Sums of squares for the gap of a qutrit chain with a matrix-product ground state

On an infinite chain with the states |0⟩, |1⟩, |2⟩, Ω has amplitudes ⋯A(s₁)A(s₂)⋯, where
A(0) = [[0,0,0], [0,2,0], [1,1,0]]
A(1) = [[1,0,0], [1,0,0], [0,0,0]]
A(2) = [[0,0,2], [0,0,0], [0,0,0]]
In H = Σhᵢ, each h projects 3 adjacent sites on the kernel of their density matrix in Ω. Bound the bulk gap Δ.

All bounds are rounded outwards (lower ones down, upper ones up). The percentage width comes from the printed bounds, as does the percentage after “at least”, which is rounded down.

The entries of A(s₁)A(s₂)A(s₃) give the 3-site states that occur in Ω:
(1,1): |111⟩ + 2|120⟩ + 4|201⟩
(1,2): 2|120⟩ + 4|200⟩
(1,3): 2|112⟩ + 4|202⟩
(2,1): 4|001⟩ + 2|011⟩ + |111⟩ + 2|120⟩
(2,2): 8|000⟩ + 2|120⟩
(2,3): 4|012⟩ + 2|112⟩
(3,1): 2|001⟩ + 2|011⟩ + 2|020⟩
(3,2): 4|000⟩ + 2|020⟩
(3,3): 4|012⟩
They span 9 of 27 dimensions. Products of length 3 span all 3×3 matrices and 5 sites have exactly 9 zero-energy states. So on any longer stretch those differ only by their end indices, and Ω is the infinite chain's only one. The range of h, split into the parts P that it does not mix, is the orthogonal complement, spanned by these vectors:
P₁: |002⟩; |010⟩; |021⟩; |022⟩; |100⟩; |101⟩; |102⟩; |110⟩; |121⟩; |122⟩; |210⟩; |211⟩; |212⟩; |220⟩; |221⟩; |222⟩
P₂: 2|001⟩ − 2|011⟩ − 4|111⟩ + |201⟩; |000⟩ + 2|001⟩ − 2|020⟩ − 4|120⟩ + 2|200⟩ + 2|201⟩

The transfer map E(X) = ΣA(s)XA(s)ᵀ is [[1,0,0,0,0,0,4], [1,0,0,0,0,0,0], [1,0,0,0,0,0,0], [1,0,0,4,0,0,0], [0,0,2,2,0,0,0], [0,2,0,2,0,0,0], [1,1,1,1,0,0,0]] on X₁₁,X₁₂,X₂₁,X₂₂,X₂₃,X₃₂,X₃₃ and 0 on X₁₃ (likewise transposed). From x⁵(x⁴ − 5x³ + 4x + 32) = 0 its top eigenvalue is λ = 4.427, with left eigenvector L = [[1,0.2041,0], [0.2041,2.115,0], [0,0,0.9035]] and right R = [[1,0.2259,0], [0.2259,2.341,1.160], [0,1.160,0.8568]]. The next in modulus is 2.61, so the correlation length is 1.89.

One site has density matrix [[0.7698,0.0347,0.0314], [0.0347,0.1167,0], [0.0314,0,0.1135]]. A single mode Σₓe^(ikx)(Oₓ − ⟨O⟩)Ω is orthogonal to Ω, so Δ is at most its energy f/S, where f and S are the Fourier sums over all x of ⟨O₀†HOₓ⟩ and of the connected Cₓ = ⟨O₀†Oₓ⟩. Cₓ and S come from unrounded values:
O | ⟨O⟩ | C₀, C₁, C₂ | f | k | S | Δ ≤
|0⟩⟨0| | 0.770 | 0.177, 0.0637, 0.0236 | 0.0957 + 0.0372 cos k − 0.0176 cos 2k | 0 | 0.462 | 0.250
|0⟩⟨1| | 0.0347 | 0.116, −0.00120, −0.00120 | 0.1451 − 0.001975 cos k − 0.008959 cos 2k | π | 0.1187 | 1.17
|0⟩⟨2| | 0.0314 | 0.113, −0.000984, −0.000984 | 0.2164 + 0.003975 cos 2k | π/3 | 0.1153 | 1.86
|1⟩⟨0| | 0.0347 | 0.769, −0.00120, −0.00120 | 1.67 + 0.0144 cos k − 0.0208 cos 2k | π | 0.772 | 2.12
|1⟩⟨1| | 0.117 | 0.103, 0.0127, −0.00767 | 0.07174 + 0.01250 cos k − 0.02671 cos 2k | 0 | 0.1396 | 0.413
|1⟩⟨2| | 0 | 0.114, 0, 0 | 0.2701 | 0 | 0.1135 | 2.38
|2⟩⟨0| | 0.0314 | 0.769, −0.000984, −0.000984 | 1.162 − 0.1567 cos k | 0 | 0.7606 | 1.33
|2⟩⟨1| | 0 | 0.117, 0, 0 | 0.2967 | 0 | 0.1167 | 2.55
|2⟩⟨2| | 0.114 | 0.101, −0.0129, 0.0103 | 0.06187 − 0.03009 cos k | 0 | 0.1233 | 0.258
Optimizing a plane wave of one tensor B that replaces the A's on 1, 2, 3, 4 sites (18, 54, 162, 486 parameters, 1 s) gives Δ ≤ 0.181, 0.175, 0.167, 0.166 at k = 0.

Lower bounds. Let εₘ be the least nonzero level of m consecutive terms with open ends. Terms more than 2 apart commute, so their products are ≥ 0, and ‖h‖ ≤ 1. Squaring the block and adding its translates, as Knabe did, then gives Δ ≥ (mεₘ − 2²)/(m − 2), which no length below makes positive. More flexibly, a semidefinite program makes Σᵢⱼhᵢhⱼ/(m − |i − j|) − γΣhᵢ/m + Y⊗1 − 1⊗Y ≥ 0 on the block, where Y acts on the excited states of m − 1 terms, within each class of strings that they connect. Over all translates Y cancels and only distant products are missing, so H² ≥ γH and Δ ≥ γ.
m | largest matrix | εₘ ≥ | unknowns in Y | γ | seconds
3 | 92 | 0.0720 | 308 | fails (≈ −0.25) | 0.2
4 | 280 | 0.0851 | 4245 | 0.0932 | 28

What mattered at m = 4. Each version of that inequality is limited by a worst block state (uncertified), whose products at distance 0, 1, … add up to about the best γ, in units of its energy. With Y = 0 it has 17, 17, 65, 1% of its energy on successive terms, whereas Y forces equal shares.
version | % of its energy in the leading parts of h | products by distance | γ
Y = 0 | P₂: 66, P₁: 34 | 1.000, −0.431, −1.124, 0.027 | none
no products beyond distance 2 | P₂: 83, P₁: 17 | 1.000, −0.570, −0.472 | none
full | P₂: 85, P₁: 15 | 1.0000, −0.2831, −0.6593, 0.0357 | 0.0932
The best trial state puts 14, 86% of its energy in P₁, P₂.

So 0.0932 ≤ Δ ≤ 0.166, a width of 44% of the upper bound. The level ε₄ ≤ 0.0852, with 36, 51, 9, 4% of its energy on successive terms, lies at least 8.5% below Δ: the ends put it inside the bulk gap. A ring of 9 sites has gap 0.161 (uncertified).